How much do the electrons of Ra¹³⁺ repel?

The radium ion Ra¹³⁺ has 75 electrons and a fixed nucleus, with H = Σᵢ(−½∇ᵢ² − 88/rᵢ) + W (continuum, nonrelativistic, atomic units), where W sums 1/rᵢⱼ over 2775 pairs. Bound ⟨W⟩ and ⟨Σ1/rᵢ⟩ in an exact ground state, of energy E.

Bounds are rounded outwards (lower ones down, upper ones up). The gap and percentages come from the printed numbers.

The Hartree–Fock determinant [Xe] 4f¹⁴ 5d⁷ ⁴F gives E ≤ −23046. So for any number t, a lower bound L on H + tW gives, in the ground state, t⟨W⟩ ≥ L − E ≥ L + 23046. Smearing the 75 electrons to Gaussians of width s lowers their repulsion, and their difference from a screening charge (charges q shaped like exp(−r²/a²)) has a positive Coulomb energy. Dropping that square gives Onsager's inequality W ≥ Σᵢu(rᵢ) − D, with u(r) = maxₛ[Σq erf(r/√(a² + s²))/r − 1/(√(2π)s)] and D = ΣΣqq′/√(π(a² + a′²)). That leaves independent electrons, whose lowest levels we add up. At t = 0, (q, a) = (3.5, 0.023), (13.8, 0.084), (32.5, 0.25), (25.1, 0.64) gives D ≤ 8351.07 (the unrounded sum of self-energies near 212, 904, 1686, 393 and cross terms near 626, 511, 155, 1919, 606, 1340). At a few radii, with one term for each Gaussian and the smeared electron's self-energy last, adding the terms as rounded:

r | best s | u(r) | screened charge 88 − ru
0.01 | 0.012 | 145 + 183 + 146 + 44 − 33 = 485 | 83.2
0.03 | 0.017 | 101 + 175 + 146 + 44 − 23 = 443 | 74.7
0.1 | 0.036 | 35.0 + 121.2 + 137.9 + 43.8 − 11.1 = 326.8 | 55.3
0.3 | 0.085 | 11.7 + 46.0 + 96.6 + 40.9 − 4.7 = 190.5 | 30.9
1 | 0.32 | 3.50 + 13.80 + 32.48 + 23.89 − 1.25 = 72.42 | 15.6

Lower bounds on the filled levels of −½∇² − 88/r + u are 1s² −3402.30, 2s² −595.80, 2p⁶ −577.59, 3s² −155.21, 3p⁶ −145.98, 3d¹⁰ −128.27, 4s² −44.82, 4p⁶ −40.53, 4d¹⁰ −32.44, 4f¹⁴ −21.23, 5s² −15.63, 5p⁶ −13.94, 5d⁷ −10.94, so E ≥ −15076.66 − 8351.07 ≥ −23428. That gap, 382 or 1.7% of the upper bound's size, gets divided by t, so t can't be small, while a large t distorts the atom.

The ground state's kinetic energy is |E| (virial theorem), so rescaling it gives the sharper 2|E| − t⟨W⟩ ≤ 2√(|E||L|). As |E| − √(|E||L|) grows with |E| here, 23046 may stand for |E|. The table shows both versions.

t | L | ⟨W⟩, plain | ⟨W⟩, rescaled
−1 | −33300 | ≤ 10254 | ≤ 9314
−0.95 | −32715 | ≤ 10178 | ≤ 9289
−0.7 | −29930 | ≤ 9835 | ≤ 9193
−0.5 | −27872 | ≤ 9652 | ≤ 9194
−0.3 | −25971 | ≤ 9750 | ≤ 9459
−0.2 | −25081 | ≤ 10175 | ≤ 9960
−0.1 | −24233 | ≤ 11870 | ≤ 11721
0.07 | −22892 | ≥ 2200 | ≥ 2203
0.15 | −22309 | ≥ 4913 | ≥ 4953
0.2 | −21963 | ≥ 5415 | ≥ 5480
0.3 | −21327 | ≥ 5730 | ≥ 5841
0.5 | −20256 | ≥ 5580 | ≥ 5759
0.7 | −19424 | ≥ 5174 | ≥ 5395

At t = −0.7, with u and D multiplied by 0.3, (q, a) = (2.8, 0.02), (11.6, 0.067), (34.7, 0.18), (25.8, 0.38) gives 0.3D ≤ 3393.40 (the unrounded sum of self-energies near 46.9, 240, 801, 210 and cross terms near 157, 182, 64.3, 709, 263, 721) and, per electron, the lower bounds 1s² −3703.66, 2s² −832.87, 2p⁶ −826.38, 3s² −329.75, 3p⁶ −325.98, 3d¹⁰ −318.85, 4s² −169.72, 4p⁶ −167.56, 4d¹⁰ −163.50, 4f¹⁴ −157.94, 5s² −102.79, 5p⁶ −101.57, 5d⁷ −99.31, so H + tW ≥ −26536.35 − 3393.40 ≥ −29930. Hence ⟨W⟩ ≤ 2(23046 − √(23046 × 29930))/(−0.7) ≤ 9193.

At t = 0.3, with u and D multiplied by 1.3, (q, a) = (4.4, 0.027), (16, 0.1), (30.1, 0.32), (18, 0.92) gives 1.3D ≤ 8458.37 (the unrounded sum of self-energies near 372, 1328, 1468, 183 and cross terms near 997, 605, 126, 2107, 457, 816) and, per electron, the lower bounds 1s² −3323.44, 2s² −539.24, 2p⁶ −516.68, 3s² −119.86, 3p⁶ −109.20, 3d¹⁰ −88.89, 4s² −22.24, 4p⁶ −17.88, 4d¹⁰ −9.91, 5s² −1.83, 5p⁶ −0.70, 6s² −0.03, 5d⁵ −0.01, 6p⁶ −0.01, 7s² −0.01, 7p⁶ −0.01, so H + tW ≥ −12868.23 − 8458.37 ≥ −21327. Hence ⟨W⟩ ≥ 2(23046 − √(23046 × 21327))/0.3 ≥ 5841.

So 5841 ≤ ⟨W⟩ ≤ 9193, around the determinant's 8043. The width is 42% of that value and 8.8 times the energy gap, and rescaling removed 15% of the plain interval. The virial theorem also gives 88⟨Σ1/rᵢ⟩ = ⟨W⟩ + 2|E|, so ⟨Σ1/rᵢ⟩ is between (5841 + 46092)/88 ≥ 590 and (9193 + 46856)/88 ≤ 637. The determinant has 2 × 87.4 + 2 × 20.7 + 6 × 20.7 + 2 × 8.1 + 6 × 8.1 + 10 × 8.0 + 2 × 3.6 + 6 × 3.6 + 10 × 3.4 + 14 × 3.1 + 2 × 1.7 + 6 × 1.6 + 7 × 1.4 ≈ 614, subshell by subshell. The ratio of repulsion to nuclear attraction, ⟨W⟩/(⟨W⟩ + 2|E|), lies between 0.110 and 0.167.